14 repelling beads joined by 28 springs into a circulant graph

Classical beads a to n move in three dimensions. Each of the springs ab, ag, ai, ak, bc, bj, bl, cd, ck, cm, de, dl, dn, ef, eh, em, fg, fi, fn, gh, gj, hi, hn, ij, jk, kl, lm, mn has the energy r²/2, and each of the 91 pairs of beads adds 1/r, r being their distance. Springs can cross. Enclose the lowest energy E₀.

Bounds are rounded outwards (lower ones down, upper ones up), the best c down, and energies in other dimensions up. Unless stated otherwise, gaps come from the printed bounds, and shares of the gap are rounded so that they add up.

For any w > 0, 1/r ≥ m(w) − wr²/2 with m = (3/2)w^(1/3), and equality at w = 1/r³. Giving each pair a weight w leaves Σ m(w) plus a quadratic form in the positions, with the matrix Ω = L − L(w), where L is the springs' graph Laplacian and L(w) that of the weights. So Ω ⪰ 0 proves E₀ ≥ Σ m(w).

Equal weights. The degrees are 4, 4, 4, 4, 4, 4, 4, 4, 4, 4, 4, 4, 4, 4, and det(λ − L) = λ(λ − 4)⁷(λ³ − 14λ² + 56λ − 56)². Its lowest nonzero root, 1.506, must cover the eigenvalue 14w of L(w), so w = 0.1075 (rounded down) and E₀ ≥ 64.90.

Paths. There are 28, 35, 28 pairs at graph distances D = 1, 2, 3. Try w = c/D³. By Cauchy–Schwarz a pair's r² is at most D times the sum of r² along a shortest path, so it loads each spring there by c/D², shared equally among such paths. The loads, divided by c, are
ab ag ai ak bc bj bl cd ck cm de dl dn ef eh em fg fi fn gh gj hi hn ij jk kl lm mn: 1 + (5/2)/4 + 3/9 = 1.9583
Loads up to 1 keep Ω ⪰ 0, so c ≈ 0.5106. The unrounded c gives m ≈ 1.1989, 0.5995, 0.3996 and E₀ ≥ 65.74. Testing Ω directly allows c = 0.6277, for 70.42.

Free weights. E is convex in the Gram matrix of the beads, so its minimum in 13 dimensions is easy to find, and its unrounded distances give the best w, here rounded down.
pairs | D | r | w | m | r in 3D
ab ag ai ak bc bj bl cd ck cm de dl dn ef eh em fg fi fn gh gj hi hn ij jk kl lm mn | 1 | 1.349 | 0.407 | 1.1116 | 1.18–1.51
ac af ah al bd bg bi bm ce cj cn df dh dk eg ei el fj fm gk gn hj hm ik in jl km ln | 2 | 2.165 | 0.0984 | 0.6925 | 2.12–2.32
aj bk cl dm en fh gi | 2 | 1.043 | 0.88 | 1.4374 | 0.95
ad ae am an be bf bh bn cf cg ch ci dg di dj ej ek fk fl gl gm hk hl il im jm jn kn | 3 | 2.644 | 0.0541 | 0.5673 | 2.65–2.81
Ω has the diagonal 0.882, 0.882, 0.882, 0.882, 0.882, 0.882, 0.882, 0.882, 0.882, 0.882, 0.882, 0.882, 0.882, 0.882, and exact elimination finds only the positive pivots 0.882, 0.483, 0.297, 0.152, 0.02, 0.007, 0.003, 0.003, 0.002, 0.002, 0.001, 0.001, 0.001. So E₀ ≥ 76.46. Weights of 14 digits (0.02 s) give 76.47, and with the best of 150 descents in 3D,
76.47 ≤ E₀ ≤ 77.14.

Relative to the upper bound, the gap is 16% with equal weights, 15% with paths, 8.7% with the best c and 0.87% with free weights. The relaxed optimum spans 9 dimensions (numerically), with Σx² = 11.9, 11.9, 0.544, 0.544, 0.544, 0.544, 0.544, 0.544, 0.544 along its principal axes. The trial has Σx² = 12.9, 12.9, 3.15. Of the gap, from unrounded values, under 0.1% is the quadratic form Ω, and the tangents lose over 99.9%, led by the rows of ab (73.8%), aj (13.4%) and ac (8.2%). The best energies found in 1D (106.89) and in 2D (80.07) obey the same bound.